15 free fermions in a floor plan of nine rectangles

· A · · ·
B C D E F
G · H I ·

The lettered columns are 1, 1, 1, 2 and 1 wide, and the rows, from the top, 3, 1 and 1 high. Spinless fermions fill the lowest 15 levels λₙ of the continuum −∇² in their union, which has hard walls. Bound each level and the total energy. Do these levels obey Pólya's conjecture?

Bounds are rounded outwards (lower ones down, upper ones up), and the levels' ratios to Pólya's bound are rounded down. Gaps and percentages come from the printed bounds.

With area 13, the Li–Yau bound on the sum is 2π×15²/13 ≥ 108.7. Cutting the region into rectangles, and freeing each side that isn't entirely wall, lowers every level. A rectangle's levels are π² times the sum of (half-waves/length)² along x and y:

piece | size | hard on | levels/π²
A | 1×3 | left, right, top | 1 + (1/6)² = 37/36; 1 + (1/2)² = 5/4; 1 + (5/6)² = 61/36; too high: 1 + (7/6)² = 85/36
BG | 1×2 | left, bottom, top | (1/2)² + (1/2)² = 1/2; (1/2)² + 1 = 5/4; too high: (1/2)² + (3/2)² = 5/2
C | 1×1 | bottom | 0 + (1/2)² = 1/4; 1 + (1/2)² = 5/4; too high: 0 + (3/2)² = 9/4
DEHI | 3×2 | bottom, top | 0 + (1/2)² = 1/4; (1/3)² + (1/2)² = 13/36; (2/3)² + (1/2)² = 25/36; 0 + 1 = 1; (1/3)² + 1 = 10/9; 1 + (1/2)² = 5/4; (2/3)² + 1 = 13/9; too high: 1 + 1 = 2
F | 1×1 | right, bottom, top | (1/2)² + 1 = 5/4; too high: (3/2)² + 1 = 13/4

Hard partitions raise every level:

piece | size | levels/π²
AC | 1×4 | 1 + (1/4)² = 17/16; 1 + (1/2)² = 5/4; 1 + (3/4)² = 25/16; 1 + 1 = 2; too high: 1 + (5/4)² = 41/16
BG | 1×2 | 1 + (1/2)² = 5/4; 1 + 1 = 2; too high: 1 + (3/2)² = 13/4
DEHI | 3×2 | (1/3)² + (1/2)² = 13/36; (2/3)² + (1/2)² = 25/36; (1/3)² + 1 = 10/9; 1 + (1/2)² = 5/4; (2/3)² + 1 = 13/9; 1 + 1 = 2; (4/3)² + (1/2)² = 73/36; (1/3)² + (3/2)² = 85/36; too high: (2/3)² + (3/2)² = 97/36
F | 1×1 | 1 + 1 = 2; too high: 1 + 2² = 5

Crouzeix–Raviart levels μₙ on triangles of diameter at most h give 1/λₙ ≤ 1/μₙ + (0.1893h)² (Liu). This proves λ₁₈ ≥ 25, which lets the Lehmann–Goerisch method turn 17 piecewise polynomial Ritz functions into lower bounds. Level by level, there are four lower bounds and two upper ones:

n | ≥ cut | ≥ enclosing 6×5 box | ≥ Liu | ≥ Lehmann | ≤ Ritz | ≤ partitioned
1 | 2.46 | 0.66 | 3.41 | 3.4329 | 3.4330 | 3.57
2 | 2.46 | 1.49 | 6.07 | 6.1587 | 6.1588 | 6.86
3 | 3.56 | 1.85 | 7.59 | 7.7643 | 7.7645 | 10.49
4 | 4.93 | 2.67 | 9.88 | 10.0566 | 10.0568 | 10.97
5 | 6.85 | 2.86 | 10.51 | 10.6552 | 10.6553 | 12.34
6 | 9.86 | 3.82 | 11.05 | 11.1963 | 11.1965 | 12.34
7 | 10.14 | 4.04 | 11.32 | 11.4916 | 11.4918 | 12.34
8 | 10.96 | 4.64 | 12.72 | 12.9085 | 12.9087 | 14.26
9 | 12.33 | 4.78 | 14.09 | 14.2856 | 14.2858 | 15.43
10 | 12.33 | 5.96 | 14.99 | 15.2432 | 15.2435 | 19.74
11 | 12.33 | 6.02 | 16.48 | 16.8230 | 16.8238 | 19.74
12 | 12.33 | 6.59 | 17.48 | 17.7840 | 17.7847 | 19.74
13 | 12.33 | 7.24 | 19.32 | 19.7377 | 19.7397 | 19.74
14 | 14.25 | 7.41 | 19.36 | 19.7470 | 19.7503 | 20.02
15 | 16.72 | 7.93 | 22.52 | 23.0855 | 23.0977 | 23.31

Below, bracketing sums the cut and partitioned columns, and the finer Liu row and the last row sum theirs. The other rows are separate runs. Rows with a polynomial degree use Lehmann–Goerisch and Ritz, on meshes that are plain or graded towards the re-entrant corners. Liu's totals are compared with the last upper bound.

method | size | total ≥ | total ≤ | gap/upper | time
bracketing | 5 and 4 pieces | 143 | 221 | 35% | –
Liu, h = 0.56 | 298 edges | 157.7 | – | 21% | 30 ms
Liu, h = 0.14 | 5080 edges | 196.7 | – | 1.8% | 0.5 s
degree 2 | 83 functions | no bound, as Ritz value 17 is 28.88 | 222.6 | – | 5 ms
degree 3 | 205 functions | 182 | 203 | 10% | 20 ms
degree 3, graded | 733 functions | 194.9 | 201.3 | 3.2% | 60 ms
degree 5, graded | 3611 functions | 200.370 | 200.391 | 0.010% | 0.2 s

Pólya's λₙ ≥ 4πn/13 holds for all 15: in order, the levels are at least 3.55, 3.18, 2.67, 2.60, 2.20, 1.93, 1.69, 1.66, 1.64, 1.57, 1.58, 1.53, 1.57, 1.45, 1.59 times as high. Summed, it would give 115.9, or 58% of the last upper bound.